The quadrupole polarizability of Hulthén's screened hydrogen atom (screening 1), in three dimensions

One particle moves in the 3D continuum with H = −½∇² + V and V = −1/(exp(r) − 1). The positive function ψ = [exp(−r/2) − exp(−3r/2)]/r solves Hψ = Eψ with E = −1/8, and so is the ground state. For W = r² P₂(cos θ), bound α = 2⟨Wψ|(H − E)⁻¹|Wψ⟩/⟨ψ|ψ⟩ from both sides, using only averages in ψ. Bounds are rounded outwards. Widths are taken from the printed bounds; other table entries, intermediate steps and diagnostics use unrounded values.

As an exception, percentages come from the printed numbers.

The density ψ² has ⟨r²⟩ = 85/18, ⟨r³⟩ = 575/36, ⟨r⁴⟩ = 3661/54, ⟨r⁵⟩ = 113155/324 and ⟨r⁶⟩ = 689225/324. With u = rψ′/ψ, ⟨u²r²⟩ = 2461/72, ⟨u²r³⟩ = 23405/144 and ⟨u²r⁴⟩ = 14779/16, and by parts ⟨2urᵏ⟩ = −(k + 3)⟨rᵏ⟩. The angular factor Y = P₂(cos θ) has mean square 1/5, and −r²∇²Y = 6Y.

For a trial response Fψ, the energy above E is ½⟨|∇F|²⟩, so Hylleraas's principle reads α ≥ ⟨4FW − |∇F|²⟩. With F = f(r)Y this is (1/5)⟨4fr² − f′² − 6f²/r²⟩. The best multiple of r² gives Kirkwood's α ≥ (1/5)×(3661/27)²/(425/9) = 13402921/172125 ≈ 77.86. Adding r³ gives the matrix [425/9, 575/3; 575/3, 18305/18] and source v = (3661/27, 113155/162), so f = 130032r²/365675 + 407981r³/658215 and α ≥ (1/5)×481.159 ≈ 96.231.

From above, take any flow J that carries the induced charge, −∇·(ψ²J) = 2ψ²W. Then ⟨4FW − |∇F|²⟩ = ⟨|J|² − |J − ∇F|²⟩, so α ≤ ⟨|J|²⟩ (Thomson's principle), with no need for a gap. For J = aY r̂ + br∇Y, any a(r) fixes 6b = 2r³ + ra′ + (2 + 2u)a, and α ≤ (1/5)⟨a² + 6b²⟩. A purely angular flow gives α ≤ (2/15)⟨r⁶⟩ = 137845/486 ≈ 283.7. For a = cr, the bound is (1/30)[689225/81 − 2×(14644/27)c + Bc²], with B = 4×(2461/72) − 15×(85/18) = 593/9. At c = 14644/1779 it is α ≤ 64754563/480330 ≈ 134.9. Two terms have B = [593/9, 9605/36; 9605/36, 150085/108] and the source 4v, so a = 0.4062 r + 1.933 r² and α ≤ 96.310.

With n terms on each side (powers 2, 3, 4, 5, … in f, and one lower in a):
n | ms | α ≥ | α ≤ | width/α
1 | 1 | 77 | 135 | 60%
2 | 3 | 96.231 | 96.310 | 0.082%
3 | 5 | 96.260 | 96.282 | 0.023%
4 | 11 | 96.2663 | 96.2712 | 0.0051%
6 | 18 | 96.267369 | 96.267459 | 9.3×10⁻⁵%
8 | 39 | 96.267373 | 96.267384 | 1.1×10⁻⁵%
12 | 95 | 96.26737544 | 96.26737567 | 2.4×10⁻⁷%

Before rounding, the width is exactly ⟨|J − ∇F|²⟩. The flow accounts for 67% of it at n = 1 and 54% at n = 2. Kirkwood's value, 13402921/172125, is 19% too low. Read backwards with the last row, Unsöld's α ≤ 2⟨W²⟩/Δ limits the gap Δ from E to this channel's spectrum to at most 0.2817, which says less than the continuum's threshold, 1/8 above E.